Is there a gap in a four-state chain with the moves 01 ↔ 20, 02 ↔ 10 and 31 ↔ 32?

Each site of an infinite chain has the states |0⟩, |1⟩, |2⟩, |3⟩, and H = Σhᵢ, where hᵢ acts on 2 consecutive sites as 2P₁ + 3P₂ + 3P₃ + P₄, with orthogonal projectors on
P₁: |01⟩ − |20⟩
P₂: 3|02⟩ − 2|10⟩
P₃: 2|31⟩ − |32⟩
P₄: |03⟩
Bound Δ, the infimum of the positive spectrum over all finite defects and domain walls between zero-energy states.

Lower bounds on the levels εₘ are rounded down.

The moves conserve the counts N(1) + N(2) and N(3). Up to period 3, the repeating patterns on which no term acts are 0, 1, 2, 3, 12, 112 and 122.

On 3 sites, h₁+h₂ splits the strings on which it acts into connected classes:
001 020 100 (and 1 more with this spectrum): [[13,−13,0], [−13,40,−18], [0,−18,12]]/13, characteristic polynomial x(13x² − 65x + 51), eigenvalues 0, (65 − 11√13)/26, (65 + 11√13)/26
002 010 200 (and 1 more with this spectrum): [[27,−18,0], [−18,25,−13], [0,−13,13]]/13, characteristic polynomial x(13x² − 65x + 66), eigenvalues 0, (65 − √793)/26, (65 + √793)/26
003 (and 3 more with this spectrum): 1
011 201 220: [[1,−1,0], [−1,2,−1], [0,−1,1]], eigenvalues 0, 1, 3
013 203: [[1,−1], [−1,2]], characteristic polynomial x² − 3x + 1, eigenvalues (3 − √5)/2, (3 + √5)/2
022 102 110: [[27,−18,0], [−18,39,−18], [0,−18,12]]/13, eigenvalues 0, 21/13, 57/13
023 103: [[27,−18], [−18,25]]/13, characteristic polynomial 13x² − 52x + 27, eigenvalues (26 − 5√13)/13, (26 + 5√13)/13
031 032: [[17,−6], [−6,8]]/5, eigenvalues 1, 4
131 132 (and 5 more with this spectrum): [[12,−6], [−6,3]]/5, eigenvalues 0, 3
301 302 310 320: [[65,0,0,−65], [0,135,−90,0], [0,−90,216,−78], [−65,0,−78,104]]/65, characteristic polynomial x(65x³ − 520x² + 1182x − 765), eigenvalues 0, 1.13, 2.26, 4.61

Lower bounds. Let εₘ be the least nonzero level of m consecutive terms with open ends. Terms more than 1 apart commute, so their products are ≥ 0, and ‖h‖ ≤ 3. Squaring the block and adding its translates, as Knabe did, then gives Δ ≥ (mεₘ − 3)/(m − 1), which no length below makes positive. A semidefinite program also looks for a γ for which H² − γH splits into positive m-term pieces and positive distant products, so Δ ≥ γ.
m | largest matrix | εₘ ≥ | in the class of | unknowns in the program | γ | seconds
2 | 4 | 0.3819 | 013 | 4 | fails (≈ −0.43) | 0.02
3 | 6 | 0.1980 | 0113 | 43 | fails (≈ −0.12) | 0.1
4 | 12 | 0.1206 | 01113 | 332 | fails (≈ −0.032) | 0.3
5 | 20 | 0.0810 | 011113 | – | not run | 0.4

Upper bounds. H maps a finite defect in such patterns only to other shapes and positions of it, and any positive level among these is at least Δ (z is the Bloch phase per step, tried at ±1). A search of hundreds of defects for low levels gave these examples:
- …333 111… and …333 2 111… form a closed class, which stays in place. On it 5H = [[12,−6], [−6,3]]. Here there is 1 zero mode, and the next level is 3.
- …111 0 222… only hops, in steps of 1. On it 13H = 39 − 18z − 18z⁻¹. At z = 1 this is 3/13.
- …222 0 111… only hops, in steps of 1. On it H = 2 − z − z⁻¹. Its rank is 0 at z = 1 but 1 at z = −1. So a band rises continuously from zero, as about 1.0 times the squared change in wave number.

Hence Δ = 0, and no block of any length could give a positive bound.